Whole electrons as constraints: HBeO as the Be–O bond stretches, (7e, 8o)

The model geometry is linear, with these bond lengths in Å: Be–O 1.49; Be–H 1.33. From there Be–O is set to r = 1.49, 3, 3.7 and 4.8 Å, the pieces moving rigidly. At each point H is the Coulomb Hamiltonian of 7 electrons in the 8 active orbitals of a ²B₁ CASSCF/cc-pVDZ solution, with 3 inner orbitals (3 a₁) kept full. This finite model is defined by its integrals in double precision, and its lower bounds say nothing about the continuum.

The active orbitals are rotated to diagonalize their Löwdin population on one side of the bond, A (Be and H), assigned to A if that exceeds ½, and made natural within each side. At 4.8 Å, A has orbitals 1, 2 and 3 of these (C2v labels), where outer means beyond the valence shells:
1 (a₁): σ(Be–H); H 1s 67%, Be 2s 26%
2 (a₁): σ on Be; Be 2s 60%, Be 2p 30%
3 (a₁): σ*(Be–H); Be 2p 62%, H 1s 22%
4 (b₂): O 2pπ
5 (a₁): O 2pσ
6 (b₁): O 2pπ
7 (b₂): outer O pπ
8 (b₁): outer O pπ

E(r) is H's lowest doublet eigenvalue, in millihartree (mEh) from −90.149 hartree, and the stretching energy is E(4.8 Å) − E(1.49 Å). Do the density-matrix lower bounds share out fractions of an electron, and what does it buy to forbid that?

Energy bounds are rounded outwards (lower ones down, upper ones up). The gaps and percentages that follow come from the printed numbers.

⟨H⟩ is linear in the one- and two-electron density matrices (the moments), so its minimum under conditions that every state obeys is a lower bound, here certified in interval arithmetic. The minimizing moments are called the optimum. With annihilators a, occupations n = a†a and their total N, ⟨B†B⟩ ≥ 0 for any linear combination B of monomials aa (D), a†a† (Q) or a†a (G). For aaa (T1) or a†aa (T2), the three-electron terms cancel in ⟨B†B + BB†⟩ ≥ 0. With S_z = S = 1/2, the sum rules are ⟨X(N↑ − 4)⟩ = ⟨X(N↓ − 3)⟩ = ⟨XS₊⟩ = 0 for X = 1 or a†a.

A count K, meaning a sum of occupations with integer coefficients, has integer eigenvalues, so ⟨(K − j)(K − j − 1)⟩ ≥ 0 for every whole j. This cut is linear in the moments. It says that if ⟨K⟩ has the fractional part f, then K's variance is at least f(1 − f), where G only asks for 0.

Full CI gives a numerically exact trial state Ψ, and a stretching energy of 179.812 mEh. Each lower bound below is followed by its gap to the trial energy, as a share of that. N_A counts the active electrons on A, and is listed by its mean and variance (rounded and uncertified). A ! marks a variance that no state could have.
r | E ≤ | N_A in Ψ | E ≥ by DQG | its N_A | E ≥ by DQG+T1+T2 | its N_A
1.49 Å | −0.369 | 3.304, 0.638 | −8.66 (4.6%) | 3.177, 0.601 | −0.565 (0.11%) | 3.304, 0.637
3 Å | 164.667 | 2.899, 0.119 | 153.88 (6.0%) | 2.884, 0.117 | 164.378 (0.16%) | 2.898, 0.120
3.7 Å | 177.038 | 2.988, 0.019 | 168.03 (5.0%) | 2.980, 0.023 | 176.812 (0.13%) | 2.988, 0.019
4.8 Å | 179.443 | 3.000, 0.001 | 171.20 (4.6%) | 2.995, 0.003 ! | 179.239 (0.11%) | 3.000, 0.001
So at 4.8 Å, DQG shares the charge between the sides as no state or mixture of states could. (A's number of orbitals is 3 at 4.8 Å but 4 at 1.49 Å, which shifts N_A between rows by itself.)

At 4.8 Å, Ψ has the leading weights |21021100⟩ 0.982, |01221100⟩ 0.0066, |21001120⟩ 0.0035, |21011011⟩ 0.0033 (digits are occupations), and the mean occupations 1.98, 1.00, 0.02, 1.99, 1.00, 1.00, 0.01, 0.00. The DQG optimum has 1.98, 1.00, 0.02, 1.49, 1.01, 1.48, 0.01, 0.01. Another doublet lies within 1 mEh of Ψ, so a difference in occupations need not be an error. A search over coefficients 0 and ±1 now adds, at first one at a time, cuts that are violated by over 0.001 (n with no arrow counts both spins). Each line describes the optimum under the cuts above it, only the first few are shown, and a sum marked ≈ was taken before rounding. From DQG, each line's cut is the best of up to six tried, except an opening one for N_A.

From DQG, where E ≥ 171.20:
K = N_A = n₁ + n₂ + n₃ has the mean 2.9945 and the variance 0.0027, below 0.9945×0.0055 = 0.0055 (in Ψ, 2.9996 and 0.0010). Imposing ⟨(K − 2)(K − 3)⟩ ≥ 0 gives E ≥ 171.26, with 0.7% of the gap closed.
K = n₄ + n₆ + n₈↓ − n₁↓ − n₃↓ has the mean 1.978 and the variance 0.007, below 0.978×0.022 = 0.022 (in Ψ, 1.986 and 0.028). Imposing ⟨(K − 1)(K − 2)⟩ ≥ 0 gives E ≥ 171.33, with 1.6% of the gap closed so far.
K = n₂↓ + n₅↓ − n₄↑ − n₆↑ has the mean −0.9800 and the variance 0.0106, below 0.0200×0.9800 = 0.0196 (in Ψ, −0.9918 and 0.0119). Imposing ⟨K(K + 1)⟩ ≥ 0 gives E ≥ 171.39, with 2.3% of the gap closed so far.

From DQG+T1+T2, where E ≥ 179.239:
K = n₆ + n₈ has the mean 1.4401 and the variance 0.2450, below 0.4401×0.5599 = 0.2464 (in Ψ, 1.0003 and 0.0005). Imposing ⟨(K − 1)(K − 2)⟩ ≥ 0 gives E ≥ 179.274, with 17% of the gap closed.
K = n₁ + n₂ + n₃ + n₅ − n₄ − n₇ has the mean 2.4338 and the variance 0.2446, below 0.4338×0.5662 = 0.2456 (in Ψ, 2.0003 and 0.0006). Imposing ⟨(K − 2)(K − 3)⟩ ≥ 0 gives E ≥ 179.279, with 20% of the gap closed so far.

At 3 Å, the orbitals are 1 [σ(Be–H), a₁], 2 [σ on Be, a₁], 3 [σ*(Be–H), a₁], 4 [O 2pπ, b₂], 5 [O 2pσ, a₁], 6 [O 2pπ, b₁], 7 [outer O pπ, b₂] and 8 [outer O pπ, b₁], with the first 3 on A. Ψ has the leading weights |21021100⟩ 0.855, |20022100⟩ 0.111, |22020100⟩ 0.012, |01221100⟩ 0.0062, and the mean occupations 1.98, 0.90, 0.02, 1.99, 1.10, 1.00, 0.01, 0.00. The DQG optimum has 1.97, 0.89, 0.02, 1.51, 1.12, 1.46, 0.01, 0.01. Another doublet lies within 1 mEh of Ψ, so a difference in occupations need not be an error.

From DQG, where E ≥ 153.88:
K = n₁ + n₂↑ + n₃ has the mean 2.3050 and the variance 0.2035, below 0.3050×0.6950 = 0.2120 (in Ψ, 2.3199 and 0.2186). Imposing ⟨(K − 2)(K − 3)⟩ ≥ 0 gives E ≥ 154.06, with 1.7% of the gap closed.
K = n₄↓ + n₆↓ − n₂↑ has the mean 0.7481 and the variance 0.1788, below 0.7481×0.2519 = 0.1884 (in Ψ, 0.7441 and 0.1945). Imposing ⟨K(K − 1)⟩ ≥ 0 gives E ≥ 154.11, with 2.1% of the gap closed so far.
K = n₄ + n₆ + n₇↓ + n₈↓ has the mean 2.9824 and the variance 0.0109, below 0.9824×0.0176 = 0.0173 (in Ψ, 2.9890 and 0.0136). Imposing ⟨(K − 2)(K − 3)⟩ ≥ 0 gives E ≥ 154.15, with 2.5% of the gap closed so far.
K = n₆ + n₈↑ has the mean 1.4737 and the variance 0.2467, below 0.4737×0.5263 = 0.2493 (in Ψ, 0.9999 and 0.0007). Imposing ⟨(K − 1)(K − 2)⟩ ≥ 0 gives E ≥ 154.18, with 2.8% of the gap closed so far.

The lower bounds after up to 81 such cuts each (at most 12 a round), with the share of each gap that the cut for N_A alone closes, and that all of them close (– if the search found none violated by over 0.001 at the start, or there was no gap):
r | DQG and cuts | N_A alone | all cuts | DQG+T1+T2 and cuts | N_A alone | all cuts
1.49 Å | −8.55 (4.5%) | – | 1.3% | −0.565 (0.11%) | – | –
3 Å | 154.44 (5.7%) | – | 5.2% | 164.378 (0.16%) | – | –
3.7 Å | 168.36 (4.8%) | – | 3.7% | 176.852 (0.10%) | – | 18%
4.8 Å | 171.79 (4.3%) | 0.7% (E ≥ 171.26) | 7.2% | 179.279 (0.091%) | – | 20%

At 4.8 Å, DQG with cuts (36 s, the whole search included) is still looser than DQG+T1+T2 without (11 s). In this orbital space the stretching energy is at least 171.20 − (−0.369) = 171.569 mEh by DQG, and at least 179.279 − (−0.369) = 179.648 by DQG+T1+T2 and cuts.